Stark shift of iododisilane at 20 kV/cm

Treat iododisilane (SMILES [SiH3][SiH2]I) as a rigid rotor with principal axes a, b and c, ignoring nuclear spin. Its calculated dipole (B3LYP/def2-SVPD) is 1.42 D along the a axis and 0.4 D along the b axis. With no angular momentum about the field, a state is a function of the field's direction n = (x, y, z) in the frame (a, b, c). In GHz, with its rounded rotational constants, a coupling of 0.5034 per D·kV/cm and L = −i n×∇ on the unit sphere,

H = 8.6 L_x² + 1.13 L_y² + 1.02 L_z² − 14.3x − 4y.

Bound its lowest eigenvalue E, and how well 20 kV/cm orients the dipole. All claims are about this model, not about experiment.

Bounds, including derived ones and any figure marked "at least", are rounded outwards (lower ones down, upper ones up), and the field term's minimum is rounded down. Gaps and percentages come from the printed bounds.

The field term alone gives E ≥ −14.8490. To use the kinetic energy, take Barta's bound E ≥ min Hψ/ψ with ψ = exp(k·n). The linear part of this local energy is (2.15k_x − 14.3)x + (9.62k_y − 4)y, when k_z = 0, and the rest is −8.6(n×k)_x² − 1.13(n×k)_y² − 1.02(n×k)_z². Cancelling the linear part, with k ≈ (6.65, 0.416, 0), proves E ≥ −51.5, worse than before. The better choice k = (2.2, 0.28, 0) has

Hψ/ψ ≈ −9.57x − 1.3064y − 0.08x² + 1.2566xy − 4.9368y² − 6.1434z².

Add 6.144(x² + y² + z² − 1), which is zero, and complete the squares:

6.064(x + 0.1036y − 0.7891)² + 1.142(y − 0.1378)² + 0.00056z² − 9.9414.

Done in exact fractions, this gives E ≥ −9.942.

From above, k = (2.5, 0.3, 0) has |⟨n⟩| = coth 2|k| − 1/(2|k|) = 0.801509, with |k| = 2.51794, and energy (0.801509/2.51794)(1.075·2.5² + 4.81·0.3² − 14.3·2.5 − 4·0.3). Hence E ≤ −9.485.

For a convergent ladder, keep the spherical harmonics up to J, and within the rest replace the field term by its minimum, about −14.8490. That lowers H and leaves only shell J + 1 coupled; higher shells lie above 1.02(J + 2)(J + 3) − 14.8490. At J = 0 the coupled levels solve E = −14.3²/[3(−12.70 − E)] − 4²/[3(−5.23 − E)], the rest of shell 1 lies at −5.12, and the bound is the least of all these.

J | lower | Ritz (upper) | gap/|E| | time
0 | −17 | 0 | 179% | 5 ms
1 | −13.7 | −7.4 | 66% | 6 ms
2 | −10.2 | −9.1 | 12% | 5 ms
3 | −9.530 | −9.474 | 0.59% | 5 ms
4 | −9.5032 | −9.5012 | 0.021% | 8 ms
5 | −9.502510 | −9.502471 | 0.00041% | 8 ms
6 | −9.5025000 | −9.5024994 | 6.3×10⁻⁶% | 10 ms

So the exponentials miss E by 4.6% from below and 0.18% from above, and the ladder passes them at J = 3 and J = 4. Second-order perturbation theory, −(14.3²/2.15 + 4²/9.62)/3 = −32.3, is too low by at least 22. Harmonic libration about the field, with quanta 5.504 and 7.047, gives half their sum less 14.8490, or −8.574, too high by at least 0.92. Taken alone, the dipole along a gives [−9.3084, −9.3083] and the dipole along b gives [−0.53804, −0.53803]; their sum is too low by at least 0.34.

E is concave in the field, and its slope against the relative field is −√(14.3² + 4²)⟨cos⟩, for the angle between dipole and field. At 19.8 and 20.2 kV/cm it is at least −9.38467 and −9.62048, against at most −9.50249 midway. So (−9.38467 + 9.50249)/0.01 ≤ √(14.3² + 4²)⟨cos⟩ ≤ (−9.50249 + 9.62048)/0.01, and for iododisilane ⟨cos⟩ lies in [0.7934, 0.7947]. The last Ritz state has ⟨n⟩ = (0.797, 0.097, 0), uncertified, for a dipole along (0.963, 0.269, 0). The next eigenvalue of this H, 2.15 above E without a field, lies in [−0.182174, −0.182129] by the last row's matrices, which is 9.32032 to 9.32038 above it.

Gaps and ratios use the printed bounds unless stated. Intermediate decimals and uncertified values are each rounded from full precision. The comparisons with E use the table's best bounds, which are tighter than the worked exponentials'.